Boundary terms in a cluster bound for the t–J model on the checkerboard lattice at n = 3/8

Spin-½ electrons move on an infinite two-dimensional lattice with sites A and B in each cell, and the operators c are projected so that no site is doubly occupied. Each cell's bonds, with the far end's cell offset in brackets, are of two types:
  α (sides): A–B, A–B(1,0), B–A(0,1), A–B(1,−1), with t = −1, J = 1.5
  β (diagonals): A–A(1,0), B–B(0,1), with t = −0.5, J = 0.38
Each site has six bonds.

  H = Σ_bonds [−t T_ij + J(S_i·S_j − (1/4) n_i n_j)],

with T_ij = Σ_σ (c†_iσ c_jσ + h.c.), n_i = n_i↑ + n_i↓ and S_i the spin at i. There are n = 3/8 electrons per site, or 3/4 per cell, and e is the ground-state energy per site.

Take the cluster A01 B01 A02 B10 A11 B11, with sites numbered 1 to 6 in that order. Sites are named by position, so B10 is site B of cell (1,0). Which equalities between the means of equivalent operators raise its lower bound on e most, starting from equal weights?

Bounds are rounded outwards (lower ones down, upper ones up). Gaps and percentages come from the printed numbers.

Averaging a ground state over the lattice's symmetries keeps its energy and gives equivalent terms equal means. All sites are equivalent. So if a cluster operator h has the same total coefficient, for each type of term, as one cell of H − μ Σ n_i, then 2e − 0.75μ = ⟨h⟩, which is at least the lowest level λ of h over all sectors of particle number and Sᶻ. Each bound has its own best μ, and a cluster's means refer to a mixture of the lowest states of h with the right density. The cluster has the bonds α 12 14 16 23 36 45 56, β 15 46. Equal weights give
  h = (4/7)(T_12 + T_14 + T_16 + T_23 + T_36 + T_45 + T_56) + 0.5(T_15 + T_46) + (6/7)(S_1·S_2 + S_1·S_4 + S_1·S_6 + S_2·S_3 + S_3·S_6 + S_4·S_5 + S_5·S_6) − (3/14)(n_1 n_2 + n_1 n_4 + n_1 n_6 + n_2 n_3 + n_3 n_6 + n_4 n_5 + n_5 n_6) + 0.38(S_1·S_5 + S_4·S_6) − 0.095(n_1 n_5 + n_4 n_6) − μ[(1/3)(n_1 + n_2 + n_3 + n_4 + n_5 + n_6)],
and e ≥ −1.2278 at μ ≈ −2.30. The largest sector has 90 states. Some of the means that should agree are (uncertified)
  T_12 −0.657, T_14 −0.315, T_16 −0.316, T_23 −0.436, T_45 0.116;
  S_1·S_2 −0.069, S_1·S_4 −0.037, S_1·S_6 −0.210, S_2·S_3 −0.078, S_4·S_5 −0.100;
  n_1 n_2 0.101, n_1 n_4 0.078, n_1 n_6 0.308, n_2 n_3 0.109, n_4 n_5 0.140;
  n_1 0.576, n_2 0.343, n_4 0.206.

Upper bounds come from trial states. Uncorrelated sites, filled at random, have energy about −0.1188. A Fermi sea with one fixed spin direction on each site (a net spin of 0.19 per site) gives e ≤ −0.7444. Separate strips holding 5/6 of the bonds, in matrix-product states of bond dimension 120, give e ≤ −0.8957. A gap is the distance from a lower bound to −0.8957, relative to the energy −0.1188 + 0.8957 = 0.7769 gained over the uncorrelated sites.

If operators F and G are equivalent in the lattice, a multiple of F − G may be added to h, and the best one forces ⟨F⟩ = ⟨G⟩. Below, operators are averaged over the permutations generated by (1 6)(2 3)(4 5). We write S_ij = ½ c†_i σ c_j + h.c. (σ being the Pauli matrices). For the five types of operator whose means disagree most, among simple ones on up to three orbitals, imposing just the most violated relation gives
  T_45 − T_12, with mean 0.773: e ≥ −1.2008;
  n_1 − n_4, with mean 0.370: e ≥ −1.1908;
  n_1 T_45 − n_1 T_56, with mean 0.260: e ≥ −1.2254;
  n_1 n_6 − n_1 n_4, with mean 0.230: e ≥ −1.2104;
  n_2 T_16 − n_1 T_36, with mean 0.203: e ≥ −1.2056.
Each step below makes such trials and keeps the best, reoptimizing all coefficients. An arrow is a translation, and ~ another symmetry.
step | F | G | their sites | ⟨F⟩, ⟨G⟩ before | both after | lower bound | its rise as a share of the starting gap
1 | n_1 | n_4 | A01 ~ B10 | 0.576, 0.206 | 0.454 | −1.1908 | 11%
2 | n_4 | n_2 | B10 → B01 | 0.454, 0.217 | 0.375 | −1.1775 | 4.0%
3 | n_2 T_16 | n_2 T_36 | B01 A01 B11 ~ B01 A02 B11 | −0.118, −0.199 | −0.166 | −1.1719 | 1.7%
4 | T_14 | T_23 | A01 B10 ~ B01 A02 | −0.367, −0.590 | −0.570 | −1.1665 | 1.6%
5 | S_1·S_4 | S_4·S_5 | A01 B10 ~ B10 A11 | −0.027, −0.106 | −0.045 | −1.1624 | 1.2%
6 | S_4·S_5 | S_2·S_3 | B10 A11 → B01 A02 | −0.045, −0.083 | −0.053 | −1.1547 | 2.3%
7 | n_1 T_45 | n_1 T_56 | A01 B10 A11 ~ A01 A11 B11 | −0.123, −0.180 | −0.157 | −1.1510 | 1.1%
8 | n_2 n_3 | n_1 n_6 | B01 A02 ~ A01 B11 | 0.110, 0.075 | 0.091 | −1.1481 | 0.9%
9 | S_2·S_14 | S_4·S_12 | B01 A01 B10 ~ B10 A01 B01 | 0.105, 0.089 | 0.086 | −1.1463 | 0.5%
10 | n_1 T_23 | n_1 T_36 | A01 B01 A02 ~ A01 A02 B11 | −0.151, −0.180 | −0.164 | −1.1450 | 0.4%
11 | n_4 S_1·S_6 | n_1 S_5·S_6 | B10 A01 B11 ~ A01 A11 B11 | −0.005, −0.010 | −0.007 | −1.1443 | 0.2%
12 | T_16 | T_12 | A01 B11 ~ A01 B01 | −0.530, −0.551 | −0.550 | −1.1435 | 0.2%
13 | S_4·S_15 | S_1·S_46 | B10 A01 A11 ~ A01 B10 B11 | −0.068, −0.078 | −0.073 | −1.1426 | 0.3%
14 | n_1 n_2 | n_2 n_3 | A01 B01 ~ B01 A02 | 0.087, 0.083 | 0.085 | −1.1421 | 0.2%
15 | S_2·S_36 | S_1·S_23 | B01 A02 B11 ~ A01 B01 A02 | 0.112, 0.101 | 0.107 | −1.1408 | 0.4%

At step 2 the largest mismatch, 0.696 between T_14 and T_12, would have gained 0.0007, against 0.0133 for the one kept. Steps 3, 7, 9, 10, 11, 13 and 15 bring in operators that h did not contain. Rounded to three decimals, the final certificate, at μ = −2.191, adds to h
  1.629(n_1 − n_4) + 1.827(n_4 − n_2) − 0.112(n_2 T_16 − n_2 T_36) + 0.346(T_14 − T_23) + 0.794(S_1·S_4 − S_4·S_5) + 0.68(S_4·S_5 − S_2·S_3) − 0.158(n_1 T_45 − n_1 T_56) + 1.333(n_2 n_3 − n_1 n_6) + 0.669(S_2·S_14 − S_4·S_12) − 0.186(n_1 T_23 − n_1 T_36) + 1.021(n_4 S_1·S_6 − n_1 S_5·S_6) + 0.656(T_16 − T_12) + 0.496(S_4·S_15 − S_1·S_46) + 0.987(n_1 n_2 − n_2 n_3) + 0.484(S_2·S_36 − S_1·S_23).
With 0, 1, 2, … electrons the lowest levels are about 0.00, −0.49, −0.638, −0.639, −0.638, −0.29, 0.18. The proved minimum gives e ≥ [−0.6386 − 2.191 × 0.75]/2 ≥ −1.1410. A separate certificate, not shown, has less rounded coefficients, and its own minimum over all particle numbers gives −1.1408.

Optimizing the weights of H's terms imposes 14 relations and gives −1.1452. Whole families add to that:
family | more relations | lower bound | share of that gap closed
+ S_k·S_ij | 9 | −1.1401 | 2.0%
+ n_k S_i·S_j | 9 | −1.1403 | 2.0%
+ n_k T_ij | 9 | −1.1419 | 1.3%
+ n_k n_i n_j | 2 | −1.1430 | 0.9%
+ the families on up to three orbitals together | 29 | −1.1361 | 3.6%
The single families' largest mismatches at the optimized weights are S_4·S_15 −0.067 against S_1·S_46 −0.085; n_4 S_1·S_6 −0.004 against n_1 S_4·S_5 −0.009; n_4 T_56 −0.161 against n_1 T_56 −0.180; n_1 n_4 n_5 0.019 against n_1 n_4 n_6 0.012.
The last row took 0.7 s from a warm start, and the 15 chosen relations reach 95% of its gain over their starting point.

The gap 0.2404 of the best bound splits among the terms of H by the difference of their uncertified means:
term | coefficient per site | mean in the bound | in the best trial state | part of the gap
T_ij on α bonds | 2 | −0.5404 | −0.3841 | 0.313
S_i·S_j on α bonds | 3 | −0.0554 | −0.0351 | 0.061
n_i n_j on α bonds | −0.75 | 0.0888 | 0.1098 | −0.016
T_ij on β bonds | 0.5 | 0.4284 | 0.1650 | −0.132
S_i·S_j on β bonds | 0.38 | −0.0647 | −0.0241 | 0.015
n_i n_j on β bonds | −0.095 | 0.1285 | 0.1398 | −0.001

Result: −1.1361 ≤ e ≤ −0.8957, a gap of 31%. The lower bound comes from adding the families on up to three orbitals together, by a separate certificate that is not shown. The best mean-field energy found, −0.7444, is too high by 0.1513 to 0.3917.